XY network of six spins with a mode that reaches one spin

With Pauli matrices X, Y, Z, and no cut-off on the quanta, whose energy is the unit,
H = h + a†a + gV(a + a†), g = 1,
h = −0.5(X₁X₂ + Y₁Y₂ + X₂X₃ + Y₂Y₃ + X₂X₆ + Y₂Y₆ + X₃X₄ + Y₃Y₄ + X₄X₅ + Y₄Y₅ + X₅X₆ + Y₅Y₆),
V = Z₄.
Enclose the lowest energy E.

Bounds are rounded outwards (lower ones down, upper ones up). Gaps come from the printed numbers.

h has the lowest level −3.912. With |A|² = A†A, dropping |a + gV|² leaves h − V² ≥ −4.912, where
V² = 1.
The bound ignores the commutators
C = [h, V] = i(X₃Y₄ − Y₃X₄ − X₄Y₅ + Y₄X₅),
D = [V, C] = 2(X₃X₄ + Y₃Y₄ + X₄X₅ + Y₄Y₅),
C†C = 4 − 2(Z₃Z₄ − X₃X₅ − Y₃Y₅ + Z₄Z₅).

Eigenstates have ⟨[H, Va]⟩ = ⟨(C − V)a − gV²⟩ = 0. Adding cg times this and its adjoint turns the square into |a + g(1 − c)V − gcC|², and leaves h − g²[(1 + c²)V² − c(1 − c)D + c²C†C]. Its lowest level, a lower bound on E for any c, is at least −4.521 at c = 0.1, −4.431 at 0.15, −4.410 at 0.2, −4.457 at 0.25 and −4.572 at 0.3 (near the best of eleven values tried, 20 ms in all). For c = 0.2 the operator is
h − 1.04V² + 0.16D − 0.04C†C = −1.2 − 0.5(X₁X₂ + Y₁Y₂ + X₂X₃ + Y₂Y₃ + X₂X₆ + Y₂Y₆ + X₅X₆ + Y₅Y₆) − 0.18(X₃X₄ + Y₃Y₄ + X₄X₅ + Y₄Y₅) + 0.08(Z₃Z₄ − X₃X₅ − Y₃Y₅ + Z₄Z₅).

The adiabatic bound works with the coordinate q = (a + a†)/2 instead. The zero-point energy of an oscillator of frequency κ gives a†a ≥ (1 − κ²)q² − (1 − κ)/2, and what is left can be minimized at each q. The lowest level of h + 2qV is concave in q, so it lies above its chords, and its slope is at most 2 in size. At q = 0, ±0.2, …, ±1.2 it is at least −3.912, −3.975, −4.148, −4.397, −4.694, −5.022, −5.369. With κ = 0.3 the worst piece is −3.382 − 1.64q + 0.91q² − 0.35, at q ≈ 0.901, so E ≥ −4.471. A finer and wider grid gives −4.468 at κ = 0.3, and a coherent state at q = 0.8 gives E ≤ −4.053.

Ritz gives −4.174 with 1 quantum, −4.244 with 2, −4.2749 with 4 and −4.2765851 with 8. From below, E ≥ x if every 64×64 pivot Fₙ = h + n − x − (n + 1)g²VFₙ₊₁⁻¹V is positive, where a completed square shows Fₙ ≥ n/2 for large n. With that and Ritz at 19 quanta, E is in [−4.2765858, −4.2765857] (0.1 s). Relative to the shift from h's level (≈ 0.365) the gaps are 174% (square), 37% (commutator) and 52% (adiabatic).

uncertified means | h | D | C†C
lowest level at c = 0 | −3.91 | 5.35 | 7.59
at c = 0.2 | −3.90 | 5.14 | 7.37
Ritz state, with ⟨a†a⟩ ≈ 0.30 | −3.62 | 4.07 | 7.40

As g varies, with the lower bounds on the left:
g | square | commutator (c) | adiabatic (κ) | E | coherent state
0.25 | −3.975 | −3.943 (0.2) | −3.938 (0.95) | [−3.930, −3.929] | −3.911
0.5 | −4.162 | −4.035 (0.2) | −4.020 (0.8) | [−3.987, −3.986] | −3.911
0.75 | −4.475 | −4.189 (0.2) | −4.180 (0.55) | [−4.093, −4.092] | −3.911
1 | −4.912 | −4.410 (0.2) | −4.468 (0.3) | [−4.277, −4.276] | −4.053
1.5 | −6.162 | −5.302 (0.1) | −5.555 (0.1) | [−5.130, −5.129] | −5.083
2 | −7.912 | −7.011 (0.05) | −7.240 (0.05) | [−6.763, −6.762] | −6.754